A four-state model of the C5–C6 π bond order in 4-borylpyridine, bounded by hand

4-Borylpyridine, C₅H₆BN, is the planar ring N–CH–CH–C(BH₂)–CH–CH, numbered 1 to 6 in that order, with B7 on C4. The ring atoms lie on a circle in the yz plane, with z pointing from its centre to N1 and numbers increasing from +z towards +y, and outside bonds are radial (120° angles within substituents). Its bonds, and their symmetric copies, are N1–C2 = 1.33, C2–C3 = 1.40, C3–C4 = 1.41, C4–B7 = 1.55, C–H = 1.09 and B–H = 1.19 Å. Take the Coulomb Hamiltonian Ĥ of 6 π electrons (42 more are frozen) in 7 orbitals: π₁² π₂² π₃² of Hartree–Fock (RHF) in cc-pVDZ, and the 4 virtual π combinations closest to the STO-3G space. A is the C5–C6 π bond order, ½(u†v + v†u) summed over spin, for their atomic p_x orbitals u and v, averaged over its C₂v images. Atomic orbitals are the valence STO-3G functions, projected on the active orbitals and Löwdin-orthogonalized.

Keep only the RHF determinant Φ and the normalized parts π₃² → π₅² of ĤΦ, π₁ → π₄ of AΦ and π₂ π₃ → π₄ π₅ of ĤΦ. In that order, rounding defines a finite model. With rows separated by semicolons, the energy above Φ's, in 0.01 Eh, is
H = [0, 8, 0, 8; 8, 65, 0, −1; 0, 0, 49, −2; 8, −1, −2, 70],
and A = 0.6634 + 0.01B, with
B = [0, 0, 14, 0; 0, −100, 0, 0; 14, 0, −9, 0; 0, 0, 0, −38].
Enclose ⟨B⟩ in the lowest eigenvector ψ of H, whose eigenvalue is E₀. Bounds are rounded outwards.

The bounds on s² and 2sΔ, and the second proof's energy U, are rounded up before they are used. Widths and the percentage come from the printed numbers.

Without its first row and column, H has Gershgorin discs that start at 65 − 1 = 64, 49 − 2 = 47 and 70 − 1 − 2 = 67. By interlacing, its second eigenvalue is at least β = 47. The discs of B give −100 ≤ B ≤ 14. A trial vector with mean energy U and variance σ² is within an angle of ψ whose sine s obeys s² ≤ σ²/(σ² + (β − U)²). If B has mean b and variance Δ² in it, splitting ψ along and across it gives b − 2sΔ − s²(b + 100) ≤ ⟨B⟩ ≤ b + 2sΔ + s²(14 − b).

Φ itself has U = b = 0, σ² = 8² + 8² = 128 and Δ² = 14² = 196. So s² ≤ 128/(128 + 47²) ≈ 0.0548, 2sΔ ≤ 6.56, and ⟨B⟩ lies in [−13, 8].

First-order perturbation theory gives (1, −8/65, 0/49, −8/70), and 20 times that rounds to v = (20, −2, 0, −2). Then v·v = 408, Hv = (−32, 32, 4, 22) and Bv = (0, 200, 280, 76), so U = −748/408 ≈ −1.83333, σ² = 2548/408 − U² ≈ 2.8840, b = −552/408 ≈ −1.353 and Δ² = 124176/408 − b² ≈ 302.5. So s² ≤ 2.8840/(2.8840 + 48.833²) ≈ 0.00121, 2sΔ ≤ 1.22, and ⟨B⟩ lies in [−2.7, −0.1].

Correcting each entry but the first by its residual over H_ii − U gives (20, −2 − 28.3/66.8, −4/50.8, −2 − 18.3/71.8), and 5 times that rounds to v = (100, −12, 0, −11). Then v·v = 10265, Hv = (−184, 31, 22, 42) and Bv = (0, 1200, 1400, 418), so U = −19234/10265 ≈ −1.8737457, σ² = 37065/10265 − U² ≈ 0.099890, b = −18998/10265 ≈ −1.851 and Δ² = 3574724/10265 − b² ≈ 344.8. So s² ≤ 0.099890/(0.099890 + 48.874²) ≈ 4.19×10⁻⁵, 2sΔ ≤ 0.241, and ⟨B⟩ lies in [−2.10, −1.60].

A second proof needs no gap. If H + λB − L is positive, its mean in ψ gives λ⟨B⟩ ≥ L − E₀ ≥ L − U, with U = −1.8737 from the last v. Each L is just under the lowest eigenvalue of H + λB, found numerically, at the best of 12 round λ of each sign. For λ = 0.02 and L = −1.9186 that matrix is [1.9186, 8, 0.28, 8; 8, 64.9186, 0, −1; 0.28, 0, 50.7386, −2; 8, −1, −2, 71.1586]. Eliminating from the last row up, exactly but shown rounded, leaves [1.0192, 8.11242, 0.50485; 8.11242, 64.90455, −0.02811; 0.50485, −0.02811, 50.68239], then [1.01417, 8.1127; 8.1127, 64.90453], and finally 1.01417 − 8.1127²/64.90453 ≈ 0.0001. All pivots are positive, so ⟨B⟩ ≥ (−1.9186 + 1.8737)/0.02 = −2.245.

For λ = −0.02 and L = −1.8374 that matrix is [1.8374, 8, −0.28, 8; 8, 68.8374, 0, −1; −0.28, 0, 51.0174, −2; 8, −1, −2, 72.5974]. Eliminating from the last row up, exactly but shown rounded, leaves [0.95583, 8.1102, −0.05961; 8.1102, 68.82363, −0.02755; −0.05961, −0.02755, 50.9623], then [0.95576, 8.11016; 8.11016, 68.82361], and finally 0.95576 − 8.11016²/68.82361 ≈ 6×10⁻⁵. All pivots are positive, so ⟨B⟩ ≤ (−1.8374 + 1.8737)/(−0.02) = −1.815.

The second proof's interval is 1.2 times narrower than the first proof's best. Together they put ⟨B⟩ in [−2.1, −1.815], and this model's ⟨A⟩ in [0.6424, 0.64525]. Diagonalization (uncertified) gives E₀ = −1.8755, a second eigenvalue of 48.8 against β = 47, and ⟨B⟩ = −2.027, of whose size the width is 14%. With all ¹A₁ states of these orbitals, ⟨A⟩ would be 0.627; the bounds cover neither the truncation nor the rounding.